Forces and potentials from energy bounds for ¹A₁, ³B₂ and ¹B₂ in He₃H⁵⁺ (60° rhombus, R = 1.25 bohr)

Two electrons move in the continuum around fixed nuclei: He(1), He(2), He(3) and H go round a rhombus of side R, whose angle at He(1) is 60°, where R = 1.25. In atomic units Ĥ = h₁ + h₂ + 1/r₁₂, with h = −∇²/2 − 2/r_He(1) − 2/r_He(2) − 2/r_He(3) − 1/r_H. Energies omit the nuclear repulsion, 3·2/1.25 + 2·4/1.25 + 4/2.165 ≈ 13.048. The point group is C2v, with He(1) at (0, 1.08, −0.09), He(2) at (0, 0, 0.54), He(3) at (0, −1.08, −0.09) and H at (0, 0, −0.71). In each of the sectors ¹A₁ (totally symmetric), ³B₂ (transforming like y) and ¹B₂, the levels are E₀ ≤ E₁ ≤ …, with each multiplet counted once. What does an enclosure of E₀ prove about the exact state?

Bounds are rounded outwards (lower ones and ρ down, upper ones up), and the factor 2λ + 2c − s is rounded up. Relative widths come from the printed numbers.

Certified lower bounds on the levels of h include −6.373 (1a₁), −5.147 (1b₂), −4.479 (2a₁) and −2.634 (2b₂). Their sums bound the levels of Ĥ, as the repulsion is positive. Bazley's projection, 1/r₁₂ ≥ (Q r₁₂ Q)⁻¹ with Q spanned by the pairs of 22 orbitals, restores part of it:

sector | some low configurations without repulsion | Bazley's E₀ ≥ | Bazley's E₁ ≥
¹A₁ | (1a₁)² −12.746, 1a₁ 2a₁ −10.852, (1b₂)² −10.294 | −11.730 | −9.887
³B₂ | 1a₁ 1b₂ −11.520, 1b₂ 2a₁ −9.626, 1a₁ 2b₂ −9.007 | −10.861 | −8.991
¹B₂ | 1a₁ 1b₂ −11.520, 1b₂ 2a₁ −9.626, 1a₁ 2b₂ −9.007 | −10.528 | −8.814

A normalized ψ of K correlated Gaussians has λ = ⟨Ĥ⟩ and r = (Ĥ − λ)ψ. Even with half its kinetic energy, h is certified to stay above −8.6. So with T the electrons' kinetic energy and any s > 0, Ĥ + c ≥ (T + s)/2 for c = 17.2 + s/2. Given ρ ≤ E₁ and μ ≥ ⟨r|(Ĥ + c)⁻¹|r⟩, the weighted Temple inequality bounds λ − E₀ by ε = μ(ρ + c)/(ρ − λ). Where Bazley's bound on E₀ is closer, ε is the distance to that. The part χ of ψ orthogonal to the exact state lies above ρ and has ⟨χ|Ĥ − E₀|χ⟩ ≤ ε, so ‖χ‖² ≤ b = ε/(ρ − λ) and ⟨χ|T|χ⟩ ≤ τ = 2ε + (2λ + 2c − s)b. By hydrogen's inequality ⟨χ|1/r|χ⟩ ≤ ‖χ‖‖∇χ‖, its 1/r₁₂ is at most √(bτ), and its Σ1/r over both electrons twice that. For an operator A ≥ 0, √⟨A⟩ obeys the triangle inequality, so the exact mean lies between the two values (√⟨ψ|A|ψ⟩ ± √⟨χ|A|χ⟩)², once the larger is divided by 1 − b. Each step is rounded outwards, with μ covering the rounding of λ, and each ± has one more unit in its last digit for the rounding of the root before it.

¹A₁ has ρ = −9.887, s = 2 and c = 18.2. Some smaller bases give:

K | λ | μ | ε | b | τ | √(T in ψ) ± √τ | exact T
32 | −11.6816 | 0.00521 | 0.0242 | 0.0135 | 0.198 | 1.936 ± 0.446 | [2.2, 5.8]
64 | −11.68336 | 0.000898 | 0.00416 | 0.00232 | 0.0340 | 1.937 ± 0.186 | [3.0, 4.6]
128 | −11.683653 | 9.27×10⁻⁵ | 0.000429 | 0.000239 | 0.00350 | 1.9372 ± 0.0593 | [3.52, 3.99]

At K = 256 (110 s), λ = −11.6836816 and μ = 1.19×10⁻⁵. Rounding up, ε = 0.0000551, b = 0.0000551/1.7966816 = 3.07×10⁻⁵, τ = 2·0.0000551 + 11.04·3.07×10⁻⁵ = 0.000450 and √(bτ) = 0.000118.

A | mean in ψ | its root ± √(bound in χ) | exact mean | relative width
T | 3.75287 | 1.9372 ± 0.0214 | [3.67, 3.84] | 4.5%
1/r₁₂ | 0.96711 | 0.9834 ± 0.0110 | [0.945, 0.989] | 4.5%
Σ1/r_He(1) | 2.06882 | 1.4383 ± 0.0155 | [2.024, 2.114] | 4.4%
Σ1/r_He(2) | 3.05628 | 1.7482 ± 0.0155 | [3.00, 3.12] | 3.9%
Σ1/r_H | 2.01584 | 1.4198 ± 0.0155 | [1.972, 2.061] | 4.4%

³B₂ has ρ = −8.991, s = 5 and c = 19.7. Some smaller bases give:

K | λ | μ | ε | b | τ | √(T in ψ) ± √τ | exact T
32 | −10.8514 | 0.00258 | 0.0096 | 0.00517 | 0.0849 | 2.177 ± 0.293 | [3.5, 6.2]
64 | −10.85241 | 0.000355 | 0.00205 | 0.00111 | 0.0182 | 2.178 ± 0.136 | [4.1, 5.4]
128 | −10.852547 | 5.09×10⁻⁵ | 0.000293 | 0.000158 | 0.00260 | 2.1777 ± 0.0511 | [4.52, 4.97]

At K = 256 (100 s), λ = −10.8525644 and μ = 6.83×10⁻⁶. Rounding up, ε = 0.0000393, b = 0.0000393/1.8615644 = 2.12×10⁻⁵, τ = 2·0.0000393 + 12.70·2.12×10⁻⁵ = 0.000348 and √(bτ) = 8.59×10⁻⁵.

A | mean in ψ | its root ± √(bound in χ) | exact mean | relative width
T | 4.74222 | 2.1777 ± 0.0188 | [4.66, 4.83] | 3.6%
1/r₁₂ | 0.646093 | 0.80380 ± 0.00928 | [0.631, 0.662] | 4.8%
Σ1/r_He(1) | 2.40049 | 1.5494 ± 0.0133 | [2.359, 2.443] | 3.5%
Σ1/r_He(2) | 2.41914 | 1.5554 ± 0.0133 | [2.378, 2.461] | 3.4%
Σ1/r_H | 1.80063 | 1.3419 ± 0.0133 | [1.765, 1.837] | 4.0%

¹B₂ has ρ = −8.814, s = 5 and c = 19.7. Some smaller bases give:

K | λ | μ | ε | b | τ | √(T in ψ) ± √τ | exact T
32 | −10.4746 | 0.00428 | 0.0281 | 0.0170 | 0.286 | 2.174 ± 0.536 | [2.6, 7.5]
64 | −10.47643 | 0.000645 | 0.00423 | 0.00255 | 0.0428 | 2.174 ± 0.208 | [3.8, 5.7]
128 | −10.476665 | 7.48×10⁻⁵ | 0.000490 | 0.000295 | 0.00495 | 2.1745 ± 0.0705 | [4.42, 5.05]

At K = 256 (100 s), λ = −10.4766919 and μ = 9.70×10⁻⁶. Rounding up, ε = 0.0000636, b = 0.0000636/1.6626919 = 3.83×10⁻⁵, τ = 2·0.0000636 + 13.45·3.83×10⁻⁵ = 0.000643 and √(bτ) = 0.000157.

A | mean in ψ | its root ± √(bound in χ) | exact mean | relative width
T | 4.72864 | 2.1745 ± 0.0255 | [4.61, 4.85] | 5.1%
1/r₁₂ | 0.95735 | 0.9784 ± 0.0127 | [0.932, 0.983] | 5.3%
Σ1/r_He(1) | 2.26244 | 1.5041 ± 0.0179 | [2.20, 2.32] | 5.3%
Σ1/r_He(2) | 2.65821 | 1.6304 ± 0.0179 | [2.60, 2.72] | 4.5%
Σ1/r_H | 1.79651 | 1.3403 ± 0.0179 | [1.748, 1.845] | 5.4%

The total energy E is E₀ ∈ [λ − ε, λ] plus the centres' own [13.0475, 13.0476]. The virial theorem gives the force on a uniform stretch, −R dE/dR = E + ⟨T⟩:

state | E | E + ⟨T⟩ | dE/dR | the frame tends to
¹A₁ | [1.3637, 1.3640] | [5.0337, 5.2040] | [−4.17, −4.02] | expand
³B₂ | [2.1948, 2.1951] | [6.8548, 7.0251] | [−5.63, −5.48] | expand
¹B₂ | [2.5707, 2.5710] | [7.1807, 7.4210] | [−5.94, −5.74] | expand

The exact means are ordered (with overlapping ones in braces) as follows.
T: ¹A₁ < {¹B₂, ³B₂}
1/r₁₂: ³B₂ < {¹B₂, ¹A₁}
Σ1/r_He(1): ¹A₁ < ¹B₂ < ³B₂
Σ1/r_He(2): ³B₂ < ¹B₂ < ¹A₁
Σ1/r_H: {¹B₂, ³B₂} < ¹A₁